Barta bounds for the 1sσ level of SN²²⁺ at R = 0.2

An electron in ℝ³ has H = −½Δ − 16/r_A − 7/r_B in atomic units, with A and B fixed 0.2 apart. With ξ = (r_A+r_B)/0.2 and η = (r_B−r_A)/0.2, 1sσ is f(ξ)g(η), where f has no node and g has no node. We enclose its energy E without any integral.

Bounds are rounded outwards (lower ones down, upper ones up). Gaps come from the printed bounds.

The atomic ψ = exp(−16r_A) has Hψ/ψ = −128 − 7/r_B, which has no floor. With both cusps, exp(−16r_A − 7r_B) has Hψ/ψ = −305/2 − 112cos θ, where AB subtends θ at the electron, so −529/2 ≤ E ≤ −81/2.

For E = −50p², 2r_Ar_B(H−E) acts on fg as the sum of
X = −(ξ²−1)∂² − 2ξ∂ + p²(ξ²−1) − 4.6ξ and Y = −(1−η²)∂² + 2η∂ + p²(1−η²) − 1.8η.
X's lowest eigenvalue α and Y's lowest β grow with p and cancel at 1sσ, so α + β ≥ 0 at some p proves E ≥ −50p². By Barta's inequality they lie within the ranges of Xf/f and Yg/g for positive trial functions.

From below, take p = 1.825, t = (ξ−1)/(ξ+1) in [0,1), and f = (ξ+1)^(0.27) e^(−1.825ξ)h(t). Then Xf/f has the term (3.65×1.27 − 4.6)ξ ≥ 0.0355, and the rest is −1.2555 − 0.0729t − [t(1−t)²h″ + (1 − 8.76t + 0.46t²)h′]/h. Put h = exp(∫v dt) with v = 0.01. That makes the rest
−1.2655 + 0.0146t − 0.0044t² − 0.0001t³,
which runs from −1.2655 at t = 0 to −1.2554 at 1. Adding the ξ term's 0.0355, α ≥ −1.230.
Put g = exp(∫v dη) with v = 1.15 + 0.62η − 0.25η². Then Yg/g = 3.3306 − 1.8η − 3.3306η² − (1−η²)(1.9425 + 0.926η − 0.1906η² − 0.31η³ + 0.0625η⁴) + 2η(1.15 + 0.62η − 0.25η²)
= 1.3881 − 0.426η + 0.0425η² + 0.736η³ − 0.2531η⁴ − 0.31η⁵ + 0.0625η⁶,
whose turning and end values are 1.2400 at η = −1, 1.5172 at −0.45, 1.2521 at 0.55, 1.2628 at 0.83 and 1.2400 at 1. So β ≥ 1.240, α + β ≥ 0.01, and E ≥ −50(1.825)² ≥ −166.6. Here and below, coefficients are shown rounded, but each step and value uses the exact ones.

From above, take p = 1.8, and f = (ξ+1)^(0.27) e^(−1.8ξ)h(t). Then Xf/f has the term (3.6×1.27 − 4.6)ξ ≤ −0.028, and the rest is −1.242 − 0.0729t − [t(1−t)²h″ + (1 − 8.66t + 0.46t²)h′]/h. Put h = exp(∫v dt) with v = 0.01. That makes the rest
−1.252 + 0.0136t − 0.0044t² − 0.0001t³,
which runs from −1.2520 at t = 0 to −1.2429 at 1. Adding the ξ term's −0.028, α ≤ −1.270.
Put g = exp(∫v dη) with v = 1.27 + 0.39η − 0.13η². Then Yg/g = 3.24 − 1.8η − 3.24η² − (1−η²)(2.0029 + 0.7306η − 0.1781η² − 0.1014η³ + 0.0169η⁴) + 2η(1.27 + 0.39η − 0.13η²)
= 1.2371 + 0.0094η − 0.279η² + 0.572η³ − 0.195η⁴ − 0.1014η⁵ + 0.0169η⁶,
whose turning and end values are 0.3000 at η = −1, 1.2372 at 0.02, 1.2269 at 0.40, 1.2602 at 0.98 and 1.2600 at 1. So β ≤ 1.261, α + β ≤ −0.009, and E ≤ −50(1.8)² ≤ −162.0.

At p = 1.825, α's floor −1.230 becomes −1.30 without the coefficient 0.01. At p = 1.825, β's floor 1.240 becomes −1.06 without the coefficient 1.15, 0.00 without the coefficient 0.62 and 0.74 without the coefficient −0.25. Without (ξ+1)^(0.27), Xf/f would fall like −0.95ξ and give no bound.

Tuning p and the polynomials in the two exponents, of the listed degrees in t and η, gives these bounds on E. It starts from a fit to the finite-difference results below. The slack is how far the floors lie under α and β at the true p.
degrees | lower | upper | gap/(−E) | slack under α, β | time
0, 0 | −483 | −99 | 234% | 0.06, 3 | 3 ms
0, 1 | −265 | −159 | 65% | 0.06, 1 | 20 ms
1, 2 | −172.3 | −162.4 | 6.0% | 0.0004, 0.2 | 50 ms
1, 3 | −165.4 | −163.5 | 1.2% | 0.0004, 0.03 | 60 ms
2, 4 | −164.19 | −164.00 | 0.12% | 5×10⁻⁶, 0.002 | 60 ms
3, 6 | −164.128 | −164.073 | 0.034% | <10⁻⁶, 0.0006 | 90 ms
4, 8 | −164.1031 | −164.1000 | 0.0019% | <10⁻⁶, 4×10⁻⁵ | 90 ms

Finite differences, uncertified, give E ≈ −164.101 and α = −β ≈ −1.255. At degree 3, the best Yg/g touches its floor at −1.00 (weight 0.04), 0.51 (weight 0.61) and 1.00 (weight 0.35), the weights being the Lagrange multipliers of the search for the highest floor. As a distribution these have ⟨η⟩ = 0.62 and ⟨η²⟩ = 0.55, against the true 0.63 and 0.54.